A ±J spin glass on the triangular lattice, repeating every 20 sites

The infinite triangular lattice consists of the integer points (x, y), with metric R² = x² + xy + y². Spins σ = ±1 have H = −Σ J σσ′, with bonds on the pairs at R² = 1. The couplings have periods (5,0) and (0,4). Counting x from 0 along each row, the rows y = 0 to 3 of a cell are abcde, fghij, klmno, pqrst. Two letters name a bond, which may cross into the next cell. Unless listed, J = 1.

Sample 1: J = −1 on ae, ch, de, fg, in, jn, lm, mr, no, os.
Sample 2: J = −1 on ab, bf, bq, cd, cr, hm, ij, in, kl, no, os, pt, st.
Sample 3: J = −1 on ae, bf, cg, cr, dh, ej, ep, et, fg, fj, hi, hm, ij, jo, ko, kt, lq, mq, no, ns, pq, qr, rs, st.
Sample 4: J = −1 on ab, af, bg, br, ei, et, fg, fj, hl, ij, kl, ko, lm, lq, mq, nr, qr.

Bound each sample's ground-state energy per cell, E₀, over all configurations of the infinite lattice.

Per cell, E = −S + 2W, where S is the sum of the strengths |J|, and W is that sum over the broken (positive) terms. A loop with a negative product of J is frustrated: it must break a bond. If such loops are weighted so that those through each term add to at most its strength, their total weight is at most W. Those tried here repeat no letter, and loops must close in the infinite lattice.

Sample 1 has S = 60. Its shortest candidates have 3 terms (aej, aep, bfg, cdh, cgh, dei, det, fgk, hlm, imn, lmq, mnr, mqr, ost), and the best weights give W ≥ 8. Breaking ae, ch, de, fg, hl, mn, mq, os in every cell would pay for these, but gives ghml no break. Allowing up to 4, 5, 6 terms (40, 94, 226 candidates) gives 17/2, 9, 10.
The certificate puts weight 1 on aej, cdh, dei, fgk, ost, bqmr, ghml, ijnm, dsnokt, hinrql. So E₀ ≥ −60 + 2·10 = −40.
Setting σ = +1 on the whole cell breaks ae, ch, de, fg, in, jn, lm, mr, no, os, so W = 10 and E₀ = −40. The shortest loops proved 80% of W. A ground state can break terms with spare strength only at zero density, and here these are ab, af, ap, aq, bc, bf, bg, cg, cr, cs, ep, et, fj, fo, jo, kl, kp, lp, pq, pt, rs.

Sample 2 has S = 60. Its shortest candidates have 3 terms (bcr, bfg, bqr, cdh, cds, crs, dst, eij, ept, gkl, him, hlm, imn, jno, klp, kpt), and the best weights give W ≥ 11. Breaking bf, bq, ch, cr, ds, ei, hm, in, jn, kl, pt in every cell would pay for these, but gives abgf no break. Allowing up to 4, 5, 6 terms (44, 108, 272 candidates) gives 23/2, 12, 13.
The certificate puts weight 1 on bqr, crs, cdh, dst, ept, klp, abgf, aedij, bcgkf, fjnso, ghmql, eimnoj, hinrml. So E₀ ≥ −60 + 2·13 = −34.
Setting σ = +1 on the whole cell breaks ab, bf, bq, cd, cr, hm, ij, in, kl, no, os, pt, st, so W = 13 and E₀ = −34. The shortest loops proved 85% of W. Strength is spare on ap, aq, ko, kt, ot, pq.

Sample 3 has S = 60. Its shortest candidates have 3 terms (abf, afj, apq, bcg, bcr, bqr, cdh, cgh, det, dst, fgk, fko, hlm, ijn, kpt, ost), and the best weights give W ≥ 11. Breaking af, ap, bc, bq, ch, dt, fk, hl, ij, kp, st in every cell would pay for these, but gives abrq no break. Allowing up to 4 terms (48 candidates) gives 12.
The certificate puts weight 1 on apq, abf, bqr, bcg, cdh, det, fgk, kpt, ost; 1/2 on einj, ghml, hlqm, himl, ijon, ijnm. So E₀ ≥ −60 + 2·12 = −36.
Setting σ = +1 only on c, d, e, f, i, o, q, s breaks af, aq, bc, bq, ch, dt, fk, hm, im, in, kt, ot, so W = 12 and E₀ = −36. The shortest loops proved 92% of W.

Sample 4 has S = 60. Its shortest candidates have 3 terms (abq, bcg, bcr, dei, det, ept, fgk, fjo, fko, ghl, gkl, ijn, klp, kot, lmq, lpq, mnr, nrs), and the best weights give W ≥ 12. Breaking ab, bc, de, et, fg, fo, gl, ij, ko, kp, lq, nr in every cell would pay for these, but gives afbq no break. Allowing up to 4, 5 terms (48, 108 candidates) gives 25/2, 13.
The certificate puts weight 1 on bcg, dei, ept, fgk, fjo, ghl, ijn, klp, kot, lmq, nrs, afbq, abrqp. So E₀ ≥ −60 + 2·13 = −34.
Setting σ = +1 only on b, f, l breaks bc, bq, ei, et, fk, fo, gl, ij, ko, lp, mq, nr, qr, so W = 13 and E₀ = −34. The shortest loops proved 92% of W. Strength is spare on ae, aj, cd, ch, cr, cs, dh, ds, dt, ej, hi, hm, im, mn, mr, no, os, st.

All this took 2 s.